The quadrupole moment Θ_zz of triplet H₃CP from energy bounds alone

H₃CP has C–P in that order along the threefold axis z, and one H in the yz plane. It has C–H = 1.10 Å, C–P = 1.85 Å and ∠HCP = 111°. Ĥ is the Coulomb Hamiltonian of 8 electrons (16 more are frozen) in 8 orbitals: 2e⁴ 7a₁² 3e² of Hartree–Fock (ROHF) in cc-pVDZ, and the lowest 3 of the 4 virtual combinations closest to the STO-3G space. Its rounded integrals define a finite-basis problem, not the continuum one. Energies are in mEh, with totals counted from E(ROHF) = −380.320 Eh. The spin-averaged Fock levels are 2e −569 (52% on C), 7a₁ −424 (60% on P), 3e −133 (98% on P), 8a₁ 439 (57% on P) and 4e 624 (52% on H). Percentages are uncertified weights of orbitals on sets of like atoms and, below, of vectors in excitations i → a of the ROHF determinant (only the largest are listed).

ψ is the lowest of 1192 ³A″ states (in Cs), and A is the quadrupole moment Θ_zz, ½Σq(3z² − r²) over all charges q, about the centre of nuclear charge (in ea₀²). Operators are projected on these states. Enclose ⟨A⟩ in ψ from the concavity of the lowest energy of Ĥ + λA, using a sharp floor under the second level and these trial states, found anew at each λ in fixed orbitals: configuration interaction with at most a given number of unpaired electrons, the seniority. Bounds are rounded outwards. Widths are taken from the printed bounds; other table entries, intermediate steps and diagnostics use unrounded values.

As exceptions, the worked example's bounds on ⟨A⟩, its δ and each λ* come from the printed numbers. The Ritz bound U is rounded up, and Temple's L down.

Shell by shell, ROHF gives 30.623 (nuclei and frozen electrons) − 4×4.636 (2e) − 2×5.400 (7a₁) − 2×1.083 (3e) ≈ −0.9. A's spectrum lies between A₋ = −12.6 and A₊ = 14.6. With ψ as a trial state, the lowest ³A″ level of Ĥ + λ(A + 0.9) obeys E₀(λ) ≤ E₀(0) + λ(⟨A⟩ + 0.9). So ⟨A⟩ is enclosed by a Ritz bound U ≥ E₀(0) and Temple's L = E − σ²/(β − E) ≤ E₀(±λ), where E and σ are a trial state's mean energy and spread. β is the second level (at λ = 0, 97% 7a₁ → 3e) rounded down, and is proved by an untimed Cholesky factorization after lifting the lowest state. λ is in mEh per ea₀².

Seniority 6 (1164 functions) has U = −36.5157. At λ = 2, L = −36.30784 − 3.6014²/(139 + 36.30784) ≈ −36.3819, so ⟨A⟩ ≥ −0.9 + (−36.3819 + 36.5157)/2 ≈ −0.84. At λ = −2, L = −36.84033 − 2.4932²/(121 + 36.84033) ≈ −36.8798, so ⟨A⟩ ≤ −0.9 + (−36.5157 + 36.8798)/2 ≈ −0.71.
λ | E | σ | β | L | ⟨A⟩
−10 | −39.4022 | 2.25 | 83 | −39.4435 | ≤ −0.60
−5 | −37.5561 | 1.95 | 107 | −37.5824 | ≤ −0.68
−2 | −36.8403 | 2.49 | 121 | −36.8798 | ≤ −0.71
−1 | −36.6632 | 2.74 | 125 | −36.7098 | ≤ −0.70
0 | −36.5157 | 3.02 | 130 | −36.5704 | –
1 | −36.3975 | 3.30 | 134 | −36.4616 | ≥ −0.85
2 | −36.3078 | 3.60 | 139 | −36.3819 | ≥ −0.84
5 | −36.2055 | 4.53 | 152 | −36.3148 | ≥ −0.86
10 | −36.5617 | 6.14 | 174 | −36.7410 | ≥ −0.93

Summed over excited states, the uncertified curvature −E₀″(0) is χ = 2×1.87²/368 (88% 2e → 3e) + 2×0.495²/606 (45% 7a₁ → 8a₁) + 2×1.81²/981 (63% 2e → 4e) + 2×0.639²/1005 (70% 2e 7a₁ → 3e 4e) + … ≈ 0.0293. If the uncertainty δ = U − L(0) = 0.0547 and χ stayed constant, ±λ would give a width of 2δ/λ + χλ, which is least, 0.11, at λ* = √(0.1094/0.0293) ≈ 1.9. Of the actual 0.13, rounding aside, about 51% comes from curvature, 46% from the errors of L and the rest from the error of U.

For each trial space, trying round λ in a range set by λ*, the excitation gap and A's spread, and with the width in units of 0.116, the distance from ROHF's −0.884 to the uncertified true −0.768:
trial | dimension | ms each | δ | λ* | best λ tried | lower | upper | width
ROHF | 1 | <0.1 | 450 | 180 | 50, −10 | −8 | A₊ | 190
seniority 2 | 300 | 4 | 110 | 87 | 50, −100 | −4 | 11 | 130
seniority 4 | 930 | 79 | 99 | 82 | 50, −100 | −2.3 | 3.8 | 53
seniority 6 | 1164 | 170 | 0.055 | 1.9 | ±2 | −0.84 | −0.71 | 1.1

The ROHF value, −0.884, is first excluded by seniority 6, and that proves that correlation in this space raises ⟨A⟩ by 0.04 to 0.18 ea₀². ⟨A⟩ is negative, as seniority 6 is the first to prove. Of the uncertified shift, 0.116, changes of occupation (chiefly 2e −0.030, 7a₁ −0.017, 8a₁ +0.017 and 4e +0.029) supply 0.036. The other 0.080 is off-diagonal, A_pq times the density matrix, with its largest terms from 2e–3e (4×1.28×0.0114 ≈ 0.058), 7a₁–8a₁ (2×0.505×0.0145 ≈ 0.015) and 2e–4e (4×1.15×0.00253 ≈ 0.012).

Varying C–P, with new orbitals but λ kept near its best value above, seniority 6 gives:
C–P | ROHF value | β − U | δ | λ | lower | upper
1.60 Å | −1.33 | 175 | 0.092 | ±2 | −1.32 | −1.16
1.85 Å | −0.88 | 167 | 0.055 | ±2 | −0.84 | −0.71
2.20 Å | −0.02 | 143 | 0.26 | ±5 | −0.02 | 0.25
2.50 Å | 0.86 | 120 | 1.1 | 10, −5 | 0.71 | 1.39
3.00 Å | 2.26 | 89 | 6.3 | ±10 | 1.5 | 3.7

So ⟨A⟩ rises at each step from 1.60 Å to 3.00 Å, and it has opposite signs at 1.85 Å and 2.50 Å.